Lowest level of a pentomino with hard, free and attractive walls

· A ·
B C D
· E ·

In the union of these 5 unit squares, a particle has the energy ∫|∇ψ|² + ∮αψ², so that ∂ψ/∂n + αψ = 0 on the boundary. Here α = −0.5 along the top of B; α = 0 (free, or Neumann) along the right of A; and α = ∞ (hard, ψ = 0) on every other wall. Bound the lowest eigenvalue λ, in the continuum, and decide its sign. Where is the coarse lower bound's slack?

Bounds are rounded outwards (lower ones down, upper ones up). Gaps come from the printed numbers.

Along a straight run of squares, the energy per unit probability is at least the lowest level of an interval with the same length and end coefficients.

direction | runs | length | α at the ends | level ≥
along x | A | 1 | 0, ∞ | 2.46
along x | BCD | 3 | ∞, ∞ | 1.09
along x | E | 1 | ∞, ∞ | 9.86
along y | ACE | 3 | ∞, ∞ | 1.09
along y | B | 1 | −0.5, ∞ | 1.35
along y | D | 1 | ∞, ∞ | 9.86

No square's two runs are cheaper than C's, so slicing gives λ ≥ 2.18.

Hersch's method gives each shared edge its own number p, and adds p∫ψ² over that edge to the energy on one side and −p∫ψ² on the other, which changes nothing in total. Each square then separates into intervals with these Robin coefficients at their ends (α at walls), and λ is at least the lowest square's level. The table gives each interval's two coefficients and its ground state, with rounded constants and coordinates measured within the square, and adds up the exact levels, each rounded down.

square | x ends: ground state | y ends: ground state | level ≥
A | (∞, 0): sin(πx/2) | (−0.6, ∞): sin(1.05(1−y)) | 2.46 + 1.10 = 3.56
B | (∞, −0.1): sin(1.50x) | (∞, −0.5): sin(1.17y) | 2.26 + 1.35 = 3.61
C | (0.1, 2.5): sin(1.20(1−x) + 0.45) | (2.5, 0.6): sin(1.44y + 0.52) | 1.45 + 2.07 = 3.52
D | (−2.5, ∞): sinh(2.46(1−x)) | (∞, ∞): sin(πy) | −6.08 + 9.86 = 3.78
E | (∞, ∞): sin(πx) | (∞, −2.5): sinh(2.46y) | 9.86 − 6.08 = 3.78

Hence λ ≥ 3.52, set by C. Subdividing tightens this. Each row below uses the optimal p on its grid for the lower bound, and Rayleigh–Ritz with piecewise biquadratic functions for the upper one. The best trial state's kinetic energy is 5.30. Graded parts grow as 1:3:5:… from both ends.

parts per side | numbers p | functions | lower | upper | gap/kinetic energy | time
1 | 4 | 11 | 3.58 | 5.94 | 45% | 4 ms
2 equal | 28 | 63 | 3.97 | 5.64 | 32% | 7 ms
4 graded | 136 | 287 | 4.50 | 5.27 | 15% | 20 ms
8 graded | 592 | 1215 | 4.79 | 5.13 | 6.4% | 50 ms
16 graded | 2464 | 4991 | 4.93 | 5.08 | 2.8% | 0.2 s

The attraction is too weak to pull λ below zero, which slicing is the first to prove.

With undivided squares, the best p makes all 5 levels equal, and their Lagrange multipliers act as probabilities. On the best trial state the 5 inequalities have a total slack of 5.08 − 3.58 ≈ 1.5. The shares, uncertified, are:

square | multiplier | trial probability | slack
C | 45.0% | 49.4% | 40.5%
B | 30.4% | 26.0% | 26.5%
A | 19.6% | 18.2% | 27.4%
D | 2.3% | 3.5% | 4.2%
E | 2.7% | 2.9% | 1.4%